Density-matrix bounds for 1-azabutadiene (H₂CCHCHNH) as the C2–C3 bond stretches, (6e, 6o)

The model geometry is planar Cs, with these bond lengths in Å: C1–C2 1.33; C2–C3 1.46; C3–N 1.26; C1–H1 1.08; C1–H2 1.08; C2–H3 1.08; C3–H4 1.09; N–H5 1.02. Angles: C3–C2–C1 123°, N–C3–C2 128°, H3–C2–C1 121°, H1–C1–C2 122°, H2–C1–C2 121°, H4–C3–C2 116°, H5–N–C3 114°. Dihedrals: N–C3–C2–C1 180°, C3–C2–C1–H1 180°, H5–N–C3–C2 0°. From there C2–C3 is set to r = 1.2, 1.46, 1.8, 2.1, 2.5, 2.9 and 3.6 Å, the pieces moving rigidly. At each point H is the Coulomb Hamiltonian of 6 electrons in the 6 natural orbitals of a ¹A′ CASSCF/6-31G solution, with 12 inner orbitals (12 a′) kept full. This finite model is defined by its integrals in double precision, and its lower bounds say nothing about the continuum.

Orbitals at 1.46 Å (Cs labels; main atomic weights):
1 (a′): σ(C2–C3); C2 2p 38%, C3 2p 35%
2 (a″): π(C–C, C–N); C3 2p 32%, C2 2p 31%, N 2p 19%
3 (a″): π(C1–C2, C3–N); N 2p 36%, C1 2p 32%, C2 2p 19%
4 (a″): π*(C1–C2, C3–N); C1 2p 34%, N 2p 30%, C3 2p 21%
5 (a″): π*(C–C, C–N); C2 2p 34%, C3 2p 33%, C1 2p 18%
6 (a′): σ*(C2–C3); C2 2p 29%, C3 2p 27%, C3 2s 21%

E(r) is H's lowest singlet eigenvalue, in millihartree (mEh) from −170.842 hartree. The correlation energy will mean its depth below the restricted Hartree–Fock solution of H that is reached from Φ, the closed-shell determinant of these orbitals with most weight in that state. How do the lower bounds hold up along this path, and do MP2 or coupled cluster fall below them?

Energy bounds are rounded outwards (lower ones down, upper ones up), and MP2, CCSD and CCSD(T) energies towards E. The bounds' gaps, and the percentages that follow, come from the printed numbers.

⟨H⟩ is linear in the one- and two-electron density matrices (the moments), so its minimum under conditions that every state obeys is a lower bound, here certified in interval arithmetic. The minimizing moments are called the optimum. With annihilators a, occupations n = a†a and their total N, ⟨B†B⟩ ≥ 0 for any linear combination B of monomials aa (D), a†a† (Q) or a†a (G). For aaa (T1) or a†aa (T2), the three-electron terms cancel in ⟨B†B + BB†⟩ ≥ 0. The moments are spin-invariant, and obey the sum rules ⟨X(N − 6)⟩ = ⟨XS_z⟩ = 0 for X = 1 or a†a.

Full CI gives the trial state Ψ (¹A′), which is numerically exact, so the gaps below are the lower bounds' own slack.
r | natural occupations | weight of Φ | correlation energy | E ≤
1.2 Å | 1.99 1.95 1.82 0.19 0.05 0.01 | 0.88 | 83.1 | −2.368
1.46 Å | 1.98 1.93 1.87 0.13 0.07 0.02 | 0.90 | 86.4 | −86.509
1.8 Å | 1.95 1.91 1.89 0.11 0.08 0.05 | 0.88 | 97.6 | −55.788
2.1 Å | 1.91 1.90 1.90 0.11 0.10 0.09 | 0.86 | 111 | −10.088
2.5 Å | 1.90 1.89 1.76 0.24 0.11 0.10 | 0.79 | 136 | 36.869
2.9 Å | 1.90 1.89 1.54 0.46 0.11 0.10 | 0.69 | 170 | 62.154
3.6 Å | 1.90 1.88 1.22 0.78 0.12 0.10 | 0.54 | 233 | 75.633

Lower bounds, with each gap as a share of the correlation energy:
r | DQ | DQG | DQG+T1 | DQG+T1+T2
1.2 Å | −130.6 (154%) | −9.33 (8.4%) | −3.440 (1.3%) | −2.488 (0.14%)
1.46 Å | −306 (254%) | −93.96 (8.6%) | −87.689 (1.4%) | −86.678 (0.20%)
1.8 Å | −519 (475%) | −63.27 (7.7%) | −57.040 (1.3%) | −56.013 (0.23%)
2.1 Å | −701 (622%) | −17.45 (6.6%) | −11.447 (1.2%) | −10.377 (0.26%)
2.5 Å | −847 (650%) | 29.95 (5.1%) | 35.491 (1.0%) | 36.614 (0.19%)
2.9 Å | −943 (591%) | 55.69 (3.8%) | 61.132 (0.60%) | 62.022 (0.078%)
3.6 Å | −1072 (493%) | 70.33 (2.3%) | 75.290 (0.15%) | 75.608 (0.011%)
mean seconds | 0.03 | 0.05 | 0.09 | 0.4

Next is the DQG optimum, uncertified. An eigenvalue is the least value of a condition's mean square over B with coefficients of norm 1 (– if above −10⁻⁵).
r | DQG gap | largest difference from Ψ's occupations | T1 eigenvalue | T2 eigenvalue | gap closed by T1
1.2 Å | 6.962 | 0.0060 | −0.0058 | −0.0092 | 85%
1.46 Å | 7.451 | 0.0091 | −0.0084 | −0.014 | 84%
1.8 Å | 7.482 | 0.010 | −0.0088 | −0.013 | 83%
2.1 Å | 7.362 | 0.010 | −0.012 | −0.018 | 82%
2.5 Å | 6.919 | 0.011 | −0.016 | −0.025 | 80%
2.9 Å | 6.464 | 0.012 | −0.020 | −0.030 | 84%
3.6 Å | 5.303 | 0.021 | −0.026 | −0.037 | 94%

At 1.46 Å, Ψ has the leading weights |222000⟩ 0.895, |211110⟩ 0.037, |220200⟩ 0.037 (digits are occupations of that point's natural orbitals, in order). The DQG optimum violates T1, for example on orbitals 3 [π(C1–C2, C3–N)], 4 [π*(C1–C2, C3–N)] and 5 [π*(C–C, C–N)]. Take B₁ = a₅↑a₄↓a₃↑ and B₂ = a₅↑a₄↑a₃↓ (braces are anticommutators).
rounded mean of | Ψ | DQG
{B₁†, B₁} = n₃↑n₄↓n₅↑ + (1−n₃↑)(1−n₄↓)(1−n₅↑) = 1 − n₃↑ − n₄↓ − n₅↑ + n₃↑n₄↓ + n₃↑n₅↑ + n₄↓n₅↑ | 0.0141 | 0.0057
{B₂†, B₂} = n₃↓n₄↑n₅↑ + (1−n₃↓)(1−n₄↑)(1−n₅↑) | 0.0014 | 0.0003
{B₁†, B₂} = [n₅↑ + (1−n₅↑)]a†₃↑a†₄↓a₄↑a₃↓ = a†₃↑a†₄↓a₄↑a₃↓ | 0.0041 | 0.0061
In the last column the cross term's size exceeds the Cauchy–Schwarz limit √(0.0057×0.0003) = 0.0013. For B = B₁ − B₂, ⟨B†B + BB†⟩ = 0.0057 + 0.0003 − 2×0.0061 = −0.0062, against 0.0073 in Ψ. Alone, this 2×2 block gives E ≥ −93.73, closing 3.1% of the gap.

That optimum also violates T2, for example on orbitals 3 [π(C1–C2, C3–N)], 4 [π*(C1–C2, C3–N)] and 5 [π*(C–C, C–N)]. Take B₁ = a†₃↓a₅↑a₃↑ and B₂ = a†₄↓a₅↑a₄↑.
rounded mean of | Ψ | DQG
{B₁†, B₁} = n₃↑(1−n₃↓)n₅↑ + (1−n₃↑)n₃↓(1−n₅↑) = n₃↓ − n₃↑n₃↓ + n₃↑n₅↑ − n₃↓n₅↑ | 0.0145 | 0.0065
{B₂†, B₂} = n₄↑(1−n₄↓)n₅↑ + (1−n₄↑)n₄↓(1−n₅↑) | 0.0017 | 0.0004
{B₁†, B₂} = [n₅↑ + (1−n₅↑)]a†₃↑a†₄↓a₄↑a₃↓ = a†₃↑a†₄↓a₄↑a₃↓ | 0.0041 | 0.0061
In the last column the cross term's size exceeds the Cauchy–Schwarz limit √(0.0065×0.0004) = 0.0016. For B = B₁ − B₂, ⟨B†B + BB†⟩ = 0.0065 + 0.0004 − 2×0.0061 = −0.0053, against 0.0080 in Ψ. Alone, this 2×2 block gives E ≥ −93.78, closing 2.4% of the gap.

At 1.8 Å, where the DQG gap is largest in mEh, Ψ has the leading weights |222000⟩ 0.885, |211110⟩ 0.041, |220200⟩ 0.020. The DQG optimum violates T2, for example on orbitals 1 [σ(C2–C3)], 3 [π(C1–C2, C3–N)], 4 [π*(C1–C2, C3–N)] and 6 [σ*(C2–C3)]. Take B₁ = a†₄↓a₆↓a₆↑ and B₂ = a†₃↑a₆↑a₁↑.
rounded mean of | Ψ | DQG
{B₁†, B₁} = (1−n₄↓)n₆↑n₆↓ + n₄↓(1−n₆↑)(1−n₆↓) = n₄↓ − n₄↓n₆↑ − n₄↓n₆↓ + n₆↑n₆↓ | 0.071 | 0.072
{B₂†, B₂} = n₁↑(1−n₃↑)n₆↑ + (1−n₁↑)n₃↑(1−n₆↑) | 0.003 | −0.001
{B₁†, B₂} = −[n₆↑ + (1−n₆↑)]a†₃↑a†₆↓a₄↓a₁↑ = −a†₃↑a†₆↓a₄↓a₁↑ | −0.011 | −0.017
The last column's −0.001 for B₂ is already impossible, and the cross term makes it worse. For B = B₁ + 3B₂, ⟨B†B + BB†⟩ = 0.072 − 9×0.001 − 6×0.017 = −0.039, against 0.032 in Ψ. Alone, this 2×2 block gives E ≥ −62.98, closing 3.9% of the gap.

That optimum also violates T1, for example on orbitals 1 [σ(C2–C3)], 3 [π(C1–C2, C3–N)], 4 [π*(C1–C2, C3–N)] and 6 [σ*(C2–C3)]. Take B₁ = a₆↓a₆↑a₃↑ and B₂ = a₆↑a₄↓a₁↑.
rounded mean of | Ψ | DQG
{B₁†, B₁} = n₃↑n₆↑n₆↓ + (1−n₃↑)(1−n₆↑)(1−n₆↓) = 1 − n₃↑ − n₆↑ − n₆↓ + n₃↑n₆↑ + n₃↑n₆↓ + n₆↑n₆↓ | 0.0688 | 0.0736
{B₂†, B₂} = n₁↑n₄↓n₆↑ + (1−n₁↑)(1−n₄↓)(1−n₆↑) | 0.0024 | −0.0005
{B₁†, B₂} = −[n₆↑ + (1−n₆↑)]a†₃↑a†₆↓a₄↓a₁↑ = −a†₃↑a†₆↓a₄↓a₁↑ | −0.0109 | −0.0167
The last column's −0.0005 for B₂ is already impossible, and the cross term makes it worse. For B = B₁ + 3B₂, ⟨B†B + BB†⟩ = 0.0736 − 9×0.0005 − 6×0.0167 = −0.0311, against 0.0250 in Ψ. Alone, this 2×2 block gives E ≥ −63.04, closing 3.1% of the gap.

At 3.6 Å, Ψ has the leading weights |222000⟩ 0.540, |220200⟩ 0.342, |202020⟩ 0.028. The DQG optimum violates T1, for example on orbitals 1 [π(C3–N)], 3 [σ(C2–C3)], 4 [σ*(C2–C3)] and 6 [π*(C3–N)]. Take B₁ = a₆↑a₃↑a₁↑ and B₂ = a₆↑a₄↑a₁↑.
rounded mean of | Ψ | DQG
{B₁†, B₁} = n₁↑n₃↑n₆↑ + (1−n₁↑)(1−n₃↑)(1−n₆↑) = 1 − n₁↑ − n₃↑ − n₆↑ + n₁↑n₃↑ + n₁↑n₆↑ + n₃↑n₆↑ | 0.000 | 0.000
{B₂†, B₂} = n₁↑n₄↑n₆↑ + (1−n₁↑)(1−n₄↑)(1−n₆↑) | 0.000 | −0.002
{B₁†, B₂} = [n₁↑n₆↑ − (1−n₁↑)(1−n₆↑)]a†₃↑a₄↑ = −(1 − n₁↑ − n₆↑)a†₃↑a₄↑ | 0.000 | 0.009
The last column's −0.002 for B₂ is already impossible, and the cross term makes it worse. For B = B₁ − B₂, ⟨B†B + BB†⟩ = 0.000 − 0.002 − 2×0.009 = −0.020, against 0.000 in Ψ. Alone, this 2×2 block gives E ≥ 70.68, closing 6.6% of the gap.

MP2, CCSD (iterated from the CISD amplitudes) and CCSD(T) are floating-point values for the same H, on the restricted Hartree–Fock solution that Φ relaxes to. A value below a lower bound is marked with the first rung that shows it. A ? means that the printed bounds do not decide. Unmarked values lie above E.
r | HOMO–LUMO gap (hartree) | MP2 | CCSD | CCSD(T)
1.2 Å | 0.46 | 33.7 | −1.95 | −2.526 < DQG+T1+T2
1.46 Å | 0.51 | −50.4 | −85.96 | −86.398
1.8 Å | 0.56 | −14.8 | −55.43 | −55.680
2.1 Å | 0.58 | 37.7 | −9.913 | −10.083
2.5 Å | 0.47 | 98.6 | 36.670 ? | 36.55 < DQG+T1+T2
2.9 Å | 0.34 | 141.3 | 61.25 < DQG+T1+T2 | 61.14 < DQG+T1+T2
3.6 Å | 0.22 | 171.3 | 73.3 < DQG+T1 | 73.2 < DQG+T1
CCSD(T) is below this H's exact energy at 1.2 Å, 2.5 Å, 2.9 Å and 3.6 Å, at 3.6 Å by at least 75.608 − 73.2 = 2.408 mEh (1.0% of the correlation energy). CCSD is below this H's exact energy at 2.9 Å and 3.6 Å, at 3.6 Å by at least 75.608 − 73.3 = 2.308 mEh (0.99% of the correlation energy).

One point's lower bound and another's upper bound enclose E(3.6 Å) − E(1.46 Å), which the trial energies put at 162.142.
conditions | at least | at most | width over that
DQG | 70.33 − (−86.509) = 156.839 | 75.633 − (−93.96) = 169.593 | 7.9%
DQG+T1 | 75.290 − (−86.509) = 161.799 | 75.633 − (−87.689) = 163.322 | 0.94%
DQG+T1+T2 | 75.608 − (−86.509) = 162.117 | 75.633 − (−86.678) = 162.311 | 0.12%
DQG proves that 1.46 Å is the lowest of these points in this orbital space, whereas DQ cannot rule out 1.2 Å, 1.8 Å, 2.1 Å, 2.5 Å, 2.9 Å or 3.6 Å.